Ising model on the Cairo pentagonal lattice: how to share the energy among clusters

The infinite Cairo pentagonal lattice has sites (0,0), (4,4) of type A and (1,−3), (−3,−1), (3,1), (−1,3) of type B, repeated with periods (8,0) and (0,8), with metric R² = x² + y². Each site has a spin σ = ±1, and H = Σ J σᵢσⱼ − Σ h σᵢ, counting each pair once, with couplings labelled by symmetry class.

class | R² | example | pairs per site
1 | 8 | (5,−1) to (3,1), B–B | 1/3
2 | 10 | (0,0) to (3,1), A–B | 4/3

Bound the ground-state energy per site, E₀, for (J₁, J₂, h) = (5, −1, 2), (5, 3, 4) and (3, 2, 5).

With spatial averages M = ⟨σ⟩ and C = ⟨σᵢσⱼ⟩, the energy per site is E = (1/3)J₁C₁ + (4/3)J₂C₂ − (1/3)hM_A − (2/3)hM_B. If a cluster's energy ε averages to E over its symmetry images, then E₀ ≥ min ε. Equal shares divide each coefficient by the number of such terms in the cluster. Optimized shares, from a linear program, move weight between terms that are congruent under the lattice's symmetries. Consistent marginals also allow differences of congruent products that are not in H, which average to zero too. Every bound is checked exactly on all states. The clusters need not be nested, and a site's letter also stands for its value.

sites | cluster | terms in M_A, M_B, C₁, C₂ | states up to symmetry
4 | a (0,0), b (−1,3), c (4,4), d (1,5) | 2, 2, 1, 2 | 10
5 | a (0,0), b (3,1), c (−1,3), d (4,4), e (1,5) | 2, 3, 1, 4 | 20
8 | a (4,−4), b (1,−3), c (5,−1), d (0,0), e (8,0), f (3,1), g (7,3), k (4,4) | 4, 4, 1, 8 | 84
10 | a (7,−5), b (4,−4), c (9,−3), d (5,−1), e (0,0), f (8,0), g (3,1), k (−1,3), l (4,4), m (1,5) | 4, 6, 3, 8 | 288
12 | a (7,−5), b (4,−4), c (1,−3), d (9,−3), e (5,−1), f (0,0), g (8,0), k (3,1), l (−1,3), m (7,3), o (4,4), p (1,5) | 4, 8, 3, 12 | 1104

The 5-site cluster can be checked by hand. The table below lists its states up to symmetry, with their sums of the terms in M_A, M_B, C₁, C₂, and their energies.
For (5, −1, 2), equal shares for (M_A, M_B, C₁, C₂) are (−1/3, −4/9, 5/3, −1/3), which gives ε₁ ≥ −31/9. Adding −(2/9)(c + e) + (4/9)b − (1/6)(ac + de) + (1/6)(ab + bd), which averages to 0, gives ε₁′ ≥ −8/3.
For (5, 3, 4), equal shares are (−2/3, −8/9, 5/3, 1), which gives ε₂ ≥ −41/9. Adding −(1/9)(ac + de) + (1/9)(ab + bd), which averages to 0, gives ε₂′ ≥ −13/3.
For (3, 2, 5), equal shares are (−5/6, −10/9, 1, 2/3), which gives ε₃ ≥ −31/9. Adding −(1/18)(ac + de) + (1/18)(ab + bd), which averages to 0, gives ε₃′ ≥ −10/3.

abcde | sums of its terms | 9ε₁ | 3ε₁′ | 9ε₂ | 9ε₂′ | 18ε₃ | 9ε₃′
+++++ | 2, 3, 1, 4 | −15 | −5 | 15 | 15 | −24 | −12
++++− | 2, 1, −1, 2 | −31 | −8 | −17 | −15 | −44 | −21
+++−+ | 0, 3, 1, 0 | 3 | 1 | −9 | −9 | −42 | −21
+++−− | 0, 1, −1, 2 | −25 | −8 | −5 | −7 | −14 | −8
++−+− | 2, −1, 1, 0 | 13 | 9 | 11 | 15 | 8 | 6
++−−+ | 0, 1, −1, −2 | −13 | −2 | −41 | −39 | −62 | −30
++−−− | 0, −1, 1, 0 | 19 | 9 | 23 | 23 | 38 | 19
+−+++ | 2, 1, 1, 0 | 5 | −3 | −5 | −9 | −32 | −18
+−++− | 2, −1, −1, −2 | −11 | −6 | −37 | −39 | −52 | −27
+−+−+ | 0, 1, 1, 0 | 11 | 1 | 7 | 7 | −2 | −1
+−+−− | 0, −1, −1, 2 | −17 | −8 | 11 | 9 | 26 | 12
+−−+− | 2, −3, 1, −4 | 33 | 11 | −9 | −9 | 0 | 0
+−−−+ | 0, −1, −1, −2 | −5 | −2 | −25 | −23 | −22 | −10
+−−−− | 0, −3, 1, 0 | 27 | 9 | 39 | 39 | 78 | 39
−++−+ | −2, 3, 1, −4 | 21 | 7 | −33 | −33 | −60 | −30
−++−− | −2, 1, −1, −2 | −7 | −2 | −29 | −31 | −32 | −17
−+−−− | −2, −1, 1, 0 | 25 | 9 | 35 | 31 | 68 | 32
−−+−+ | −2, 1, 1, 0 | 17 | 5 | 19 | 23 | 28 | 16
−−+−− | −2, −1, −1, 2 | −11 | −4 | 23 | 25 | 56 | 29
−−−−− | −2, −3, 1, 4 | 21 | 7 | 87 | 87 | 156 | 78

For (5, −1, 2), take σ = −1 only at (−3,−1), (3,1), (7,3), (4,4), (1,5), with periods (8,8), (8,−8) (12-site cell). Its moments (M_A, M_B, C₁, C₂) are (1/2, 0, −1, 1/2), so E₀ ≤ −8/3. The table gives a lowest state of each cluster under equal shares, and its lower bounds. Gaps, in brackets, are relative to the ordering energy (a uniformly random configuration’s energy minus this one’s), 8/3. Consistent marginals gain nothing over optimized shares on these clusters. An entry “same” repeats the bound to its left.

sites | lowest state | equal | optimized
4 | ++−− | −3 (13%) | same
5 | ++++− | −31/9 (29%) | −8/3
8 | +++++−++ | −11/3 (38%) | −8/3
10 | ++−+++−+−− | −8/3 | same
12 | +++−+++−+++− | −28/9 (17%) | −8/3

So E₀ = −8/3. On 5 sites equal shares pick ++++−, which, averaged over the cluster's symmetries, gives ⟨b⟩ = 1 but ⟨c⟩ = 0, although these are congruent.

For (5, 3, 4), take σ = −1 only at (5,−1), (0,0), (−5,1), (7,3), (1,5), with periods (8,8), (8,−8) (12-site cell). Its moments are (1/2, 0, −1, −1/2), so E₀ ≤ −13/3. Gaps, in brackets, are relative to the ordering energy, 13/3. Consistent marginals gain nothing over optimized shares on these clusters.

sites | lowest state | equal | optimized
4 | +−−+ | −17/3 (31%) | same
5 | ++−−+ | −41/9 (5.1%) | −13/3
8 | ++−−+++− | −5 (15%) | −13/3
10 | ++−−−+++−+ | −40/9 (2.6%) | −13/3
12 | +++−−−+++−+− | −13/3 | same

So E₀ = −13/3. On 5 sites equal shares pick ++−−+, which gives ⟨ab⟩ = 0 but ⟨ac⟩ = −1.

For (3, 2, 5), take σ = −1 on type A and σ = +1 on type B. Its moments are (−1, 1, 1, −1), so E₀ ≤ −10/3. Gaps, in brackets, are relative to the ordering energy, 10/3. Consistent marginals gain nothing over optimized shares on these clusters.

sites | lowest state | equal | optimized
4 | +−−+ | −11/3 (10%) | same
5 | ++−−+ | −31/9 (3.3%) | −10/3
8 | ++−−+++− | −4 (20%) | −10/3
10 | ++−−−+++−+ | −31/9 (3.3%) | −10/3
12 | +++−−−++++−+ | −10/3 | same

So E₀ = −10/3.

The linear programs for the two largest clusters took 0.1 s on 10 sites and 0.3 s on 12 sites.